Weighted cluster bounds for the ionic Hubbard model on the honeycomb lattice at n = 5/3

Spin-½ electrons move on an infinite two-dimensional lattice with sites A and B in each cell. Each cell's bonds, with the far end's cell offset in brackets, are A–B, B–A(1,0), B–A(0,1). Each site has three bonds.

  H = −Σ_bonds t T_ij + Σ_sites [U d_i + ε n_i],

with T_ij = Σ_σ (c†_iσ c_jσ + h.c.), n_i = n_i↑ + n_i↓ and d_i = n_i↑ n_i↓. Here t = 1 and U = 8; ε = 1 on A; ε = −1 on B. There are n = 5/3 electrons per site, or 10/3 per cell, and e is the ground-state energy per site. How well do clusters of 2 to 8 sites, and stars, bound e from below?

Bounds are rounded outwards (lower ones down, upper ones up), and levels are rounded down unless marked “about”. Unless stated otherwise, gaps and percentages come from the printed numbers.

Single bonds. Sharing each site's terms equally among its bonds writes H as a sum of two-site operators h.
  3 per cell (1 = A, 2 = B): h = −T_12 + (8/3)(d_1 + d_2) + (1/3) n_1 − (1/3) n_2. Its covalent and two ionic singlets form [[0, −√2, −√2], [−√2, 10/3, 0], [−√2, 0, 2]]. With N = 0 to 4 electrons the lowest levels are 0, −(1/3)√10 ≥ −1.0541, 2/3 − (2/3)√7 ≥ −1.0972, 8/3 − (1/3)√10 ≥ 1.6125 and 16/3.
A bond holds N = 10/3 on average, and the cheapest mixture has N = 3 and 4, with weights 2/3 and 1/3, so e ≥ 3/2 × [2/3 × (1.6125) + 1/3 × (5.3333)] ≥ 4.2791.

Stars. Give each site its own terms, with μ = 9.2, and half of each of its bonds. Its neighbours then enter through a single orbital 2, with hopping ½√(Σt²).
  A: Σt² = 3 × 1², so h = −√0.75 T_12 + 8 d_1 − 8.2 n_1, with lowest levels 0, −4.1 − 0.2√439 ≥ −8.2905, −9.6031, −8.3 − 0.2√19 ≥ −9.1718 and −8.4 for N = 0 to 4.
  B: Σt² = 3 × 1², so h = −√0.75 T_12 + 8 d_1 − 10.2 n_1, with lowest levels 0, −5.1 − 0.2√669 ≥ −10.2731, −12.9660, −12.7 and −12.4 for N = 0 to 4.
So e ≥ [−9.6031 − 12.9660 + 9.2 × 10/3]/2 ≥ 4.0487.

Upper bounds come from trial states. Uncorrelated sites, filled at random so as to minimize just the on-site terms, have energy 5. A Hartree–Fock state (local spins up to 0.25, a net spin of 0.17 per site) gives e ≤ 4.5947. Separate strips holding 11/12 of the bonds, in matrix-product states of bond dimension 120, give e ≤ 4.5767. A gap is the distance from a lower bound to 4.5767, relative to the energy 5 − 4.5767 = 0.4233 gained over the uncorrelated sites.

Anderson's clusters. Averaging a ground state over the lattice's symmetries keeps its energy and gives equivalent terms equal means. So if a cluster operator h has the same total coefficient, for each type of term, as one cell of H − μ Σ n_i, then 2e − (10/3)μ = ⟨h⟩, which is at least the lowest level λ of h over all sectors of particle number and Sᶻ. Each bound has its own best μ, and a cluster's means refer to a mixture of the lowest states of h with the right density. The table gives the lower bound on e when each total is shared equally, and when the shares are optimized. Sites are named by position, so B10 is site B of cell (1,0).
row | sites | shape | bonds | largest sector | equal weights | optimized | gap | seconds
(a) | A00 B00 A01 | path | 2 | 9 | 4.3130 | 4.3130 | 62% | <0.1
(b) | A00 B00 A01 A10 | star | 3 | 36 | 4.3758 | 4.3758 | 47% | <0.1
(c) | A01 B01 A10 B10 A11 | path | 4 | 100 | 4.3482 | 4.3656 | 50% | <0.1
(d) | A00 B00 A01 B01 A10 | tree | 4 | 100 | 4.2863 | 4.3795 | 47% | <0.1
(e) | B00 A01 B01 A10 B10 A11 | 6-ring | 6 | 400 | 4.3660 | 4.3660 | 50% | <0.1
(f) | A01 B01 A02 B10 A11 B11 | tree | 5 | 400 | 4.2494 | 4.3809 | 46% | 0.3
(g) | A00 B00 A01 B01 A10 B10 A11 | 6-ring, one dangling site | 7 | 1225 | 4.4041 | 4.4216 | 37% | 0.7
(h) | A01 B01 A02 B02 B10 A11 B11 | tree | 6 | 1225 | 4.2942 | 4.4033 | 41% | 0.9
(i) | A01 B01 A02 B02 B10 A11 B11 A12 | 6-ring, two dangling sites | 8 | 4900 | 4.3916 | 4.4411 | 32% | 23
(j) | A01 B01 A02 A10 B10 A11 B11 A20 | tree | 7 | 4900 | 4.3441 | 4.4310 | 34% | 5
With equal weights (c), (d), (e), (f), (h), (i) and (j) each lose to some smaller cluster. Optimized, (g) with 7 sites beats every equal-weight row. At equal size, optimized (f) beats (e) despite having fewer bonds.

Number the sites as listed, from 1. Row (c) has bonds 12 25 34 45. Its optimized weights, at μ = 10.47, round to
  h = −1.2(T_12 + T_34)/2 − 1.8(T_25 + T_45)/2 + 2.89(d_1 + d_3)/2 + 5.11 d_5 + 8(d_2 + d_4)/2 − 3.51(n_1 + n_3)/2 − 5.96 n_5 − 11.47(n_2 + n_4)/2.
With 0, 1, 2, … electrons the lowest levels are about 0.00, −7.16, −13.44, −18.56, −21.38, −23.43, −24.93, −25.87, −26.169, −26.169, −25.88. The proved minimum gives e ≥ [−26.1688 + 10.47 × 10/3]/2 = 4.3656.

Row (d) has bonds 12 23 25 34. Its optimized weights, at μ = 10.4, round to
  h = −1.71(T_12 + T_25)/2 − 1.06 T_23 − 0.23 T_34 + 4.55(d_1 + d_5)/2 + 3.45 d_3 + 7.71 d_2 + 0.29 d_4 − 5.34(n_1 + n_5)/2 − 4.06 n_3 − 10.84 n_2 − 0.56 n_4.
The levels are about 0.00, −11.17, −16.71, −19.99, −22.55, −24.36, −25.18, −25.63, −25.907, −25.908, −25.60. The proved minimum gives e ≥ [−25.9083 + 10.4 × 10/3]/2 ≥ 4.3791. A separate certificate, not shown, has less rounded coefficients, and its own minimum over all particle numbers gives 4.3795.

Row (f) has bonds 12 23 25 45 56. Its optimized weights, at μ = 9.84, round to
  h = −1.55(T_12 + T_23)/2 − 1.09 T_25 − 0.36(T_45 + T_56)/2 + 4.07(d_1 + d_3)/2 + 3.93 d_5 + 7.51 d_2 + 0.49(d_4 + d_6)/2 − 4.42(n_1 + n_3)/2 − 4.42 n_5 − 10.32 n_2 − 0.52(n_4 + n_6)/2.
The levels are about 0.00, −10.65, −16.19, −19.27, −21.39, −22.95, −23.54, −23.78, −23.97, −24.016, −24.038, −23.83, −23.36. The proved minimum gives e ≥ [−24.0381 + 9.84 × 10/3]/2 ≥ 4.3809.

Row (j) has bonds 12 23 26 45 56 58 67. In its certificate, at μ = 9.97, h is the sum over rows of the coefficient times the average of the operators.
operators | equal share | mean at equal shares (uncertified) | optimized coefficient, rounded
T_ij, total −3:
  T_12, T_23, T_45, T_58 | 4/7 | 0.64 | −1.4
  T_26, T_56 | 2/7 | 0.69 | −1.47
  T_67 | 1/7 | 0.43 | −0.13
d_i on A, total 8:
  d_1, d_3, d_4, d_8 | 4/5 | 0.62 | 3.93
  d_6 | 1/5 | 0.39 | 4.07
d_i on B, total 8:
  d_2, d_5 | 2/3 | 0.69 | 7.72
  d_7 | 1/3 | 0.93 | 0.28
n_i on A, total −8.97:
  n_1, n_3, n_4, n_8 | 4/5 | 1.62 | −4.32
  n_6 | 1/5 | 1.36 | −4.65
n_i on B, total −10.97:
  n_2, n_5 | 2/3 | 1.69 | −10.65
  n_7 | 1/3 | 1.93 | −0.32
The levels are about 0.00, −6.11, −11.71, −16.17, −18.42, −19.92, −21.01, −22.02, −23.00, −23.66, −24.02, −24.25, −24.32, −24.371, −24.372, −24.22, −23.88. The proved minimum gives e ≥ [−24.3725 + 9.97 × 10/3]/2 ≥ 4.4304. A separate certificate with less rounded coefficients gives 4.4310. Equal weights let ⟨T_26⟩ exceed ⟨T_67⟩ by 0.26, and the optimum brings both to about 0.55.

Reweighting (j) gains 0.0869, or 37% of its gap at equal weights. By the unrounded bounds of separate runs, reweighting only n_i gives 72% of that gain, only d_i gives 68% and only T_ij gives 13%. Reweighting all but n_i gives 82%, all but d_i gives 88% and all but T_ij gives 79%.

The gap 0.1457 of (j) splits among the terms of H by the difference of their uncertified means:
term | coefficient per site | mean in the bound | in the best trial state | part of the gap
T_ij | −1.5 | 0.547 | 0.419 | 0.192
d_i on A | 4 | 0.558 | 0.522 | −0.144
d_i on B | 4 | 0.783 | 0.816 | 0.132
n_i on A | 0.5 | 1.553 | 1.519 | −0.017
n_i on B | −0.5 | 1.780 | 1.814 | −0.017

Result: 4.4411 ≤ e ≤ 4.5767, a gap of 32%. The lower bound comes from row (i), by a separate certificate that is not shown. The best mean-field energy found, 4.5947, is too high by 0.0180 to 0.1536.